How low can the lattice energy of rigid-ion SrZnCl₄ be, over all crystal structures?

Ions are modelled as classical hard spheres with central point charges: Sr²⁺ of radius 1.2 Å, Zn²⁺ of radius 0.6 Å and Cl⁻ of radius 1.8 Å. Two ions that don't overlap have the energy Z_i Z_j/r, with r in Å, so the unit is e²/(4πε₀ Å), about 14.4 eV. The radii only define a model, which needn't reproduce a real compound. Bound E₀, the infimum of the Ewald energy per formula unit over all periodic arrangements with the composition SrZnCl₄, at any density and with any cell.

Bounds are rounded outwards (lower ones down, upper ones up), and the separate crystals' energies up. Gaps come from the printed bounds, as does the final percentage saved, which is rounded up.

Onsager spreads each charge over its ion's surface. By Newton's theorem no pair energy changes, and the total with the self-energies Z²/(2R) is a nonnegative field energy. So E₀ ≥ −(4/1.2 + 4/0.6 + 4/1.8)/2 ≈ −(3.3333 + 6.6667 + 2.2222)/2 ≥ −6.12. Shells of like sign may overlap, since that only lowers their repulsion. So the cations' shells can grow by δ if the anions' shrink by δ. The best δ solves 4/(1.2 + δ)² + 4/(0.6 + δ)² = 4/(1.8 − δ)², and δ = 0.72 gives E₀ ≥ −(4/1.92 + 4/1.32 + 4/1.08)/2 ≈ −(2.0833 + 3.0303 + 3.7037)/2 ≥ −4.409.

The contact distances are Sr–Sr 2.4, Sr–Zn 1.8, Sr–Cl 3, Zn–Zn 1.2, Zn–Cl 2.4, Cl–Cl 3.6, and the radius ratios are 0.67 and 0.33. Each structure type (or its antitype) below has its free parameters tuned within a range and is shrunk until ions touch. Only the nearest shells are listed.
type | Cl around Sr | Cl around Zn | touching, to 0.5% | volume (Å³) | E, at most
zircon (c/a = 0.93) | 4 at 3.00, 4 at 3.34 | 4 at 2.40, 4 at 4.79 | Sr–Cl, Zn–Cl, Cl–Cl | 198 | −3.436
TlAlF₄ (c/a = 1.71) | 8 at 4.02, 8 at 5.04 | 6 at 2.55, 16 at 5.69 | Cl–Cl | 225 | −3.103
The first is I4₁/amd (origin choice 1) with a = 9.487 and c/a = 0.928, Sr at (0, 0, 0), Zn at (0, 0, 1/2), Cl at (0, 0.19, 0.32). Separate crystals, SrCl₂ (fluorite type, −1.6161) + ZnCl₂ (rutile type, −1.8689), give −3.485, which is lower.
The zircon type lies 0.973 above the better smearing bound. No shells overlap in it, so all of that is field energy.

More generally, replace each pair energy by a smooth h_ij(r) that is no larger beyond contact. If the matrix of Fourier transforms ĥ_ij(k) is positive semidefinite, the sum of h over all pairs and self-pairs is a sum of squares over k, so E₀ ≥ −[h_SrSr(0) + h_ZnZn(0) + 4h_ClCl(0)]/2. A semidefinite program takes h_ij as a Gaussian-smoothed pair energy plus a polynomial in r² times a Gaussian, and interval arithmetic verifies it. Its dual is the relaxed optimum, a set of neighbour shells (uncertified, and counted only above 0.02 neighbours) that no crystal need have. Gaps are relative to the best lattice energy found.
method | Cl touching Sr | Cl touching Zn | h_SrSr(0), h_ZnZn(0), h_ClCl(0) | lower bound | gap | seconds (per Gaussian width)
ionic radii | – | – | 3.333, 6.667, 0.556 | −6.12 | 76% | –
shifted radii | – | – | 2.083, 3.030, 0.926 | −4.409 | 27% | –
degree 3 | 4.64 | 9.7 | 1.668, 2.215, 0.954 | −3.850 | 10% | 1.5
degree 7 | 6.43 | 7.04 | 1.6396, 2.1874, 0.9086 | −3.731 | 7.1% | 1.8
degree 15 | 6.36 | 6.9 | 1.6455, 2.1898, 0.8995 | −3.717 | 6.7% | 5.7
degree 23 | 6.36 | 6.9 | 1.6452, 2.1896, 0.8994 | −3.717 | 6.7% | 6.6
So −3.717 ≤ E₀ ≤ −3.485.

nearest shells | relaxed optimum | zircon type
Sr around Sr | 7.1 at 5.28, 5.81 at 8.12 | 4 at 5.23, 8 at 8.02
Zn around Sr | 4.54 at 4.69, 8.99 at 7.50 | 2 at 4.40, 4 at 5.23
Cl around Sr | 6.36 at 3.00, 13.8 at 5.24 | 4 at 3.00, 4 at 3.34
Zn around Zn | 8.39 at 4.12, 2.28 at 4.98 | 4 at 5.23, 8 at 8.02
Cl around Zn | 6.9 at 2.40, 20 at 4.62 | 4 at 2.40, 4 at 4.79
Cl around Cl | 12.2 at 3.60, 11.7 at 5.47 | 2 at 3.60–3.62, 6 at 4.07–4.09
Without the hard cores between like charges, the bound falls to −3.950, and the optimum has Cl–Cl pairs at 2.87.

So forming SrZnCl₄ from the separate crystals above can save at most 6.7% of their lattice energy.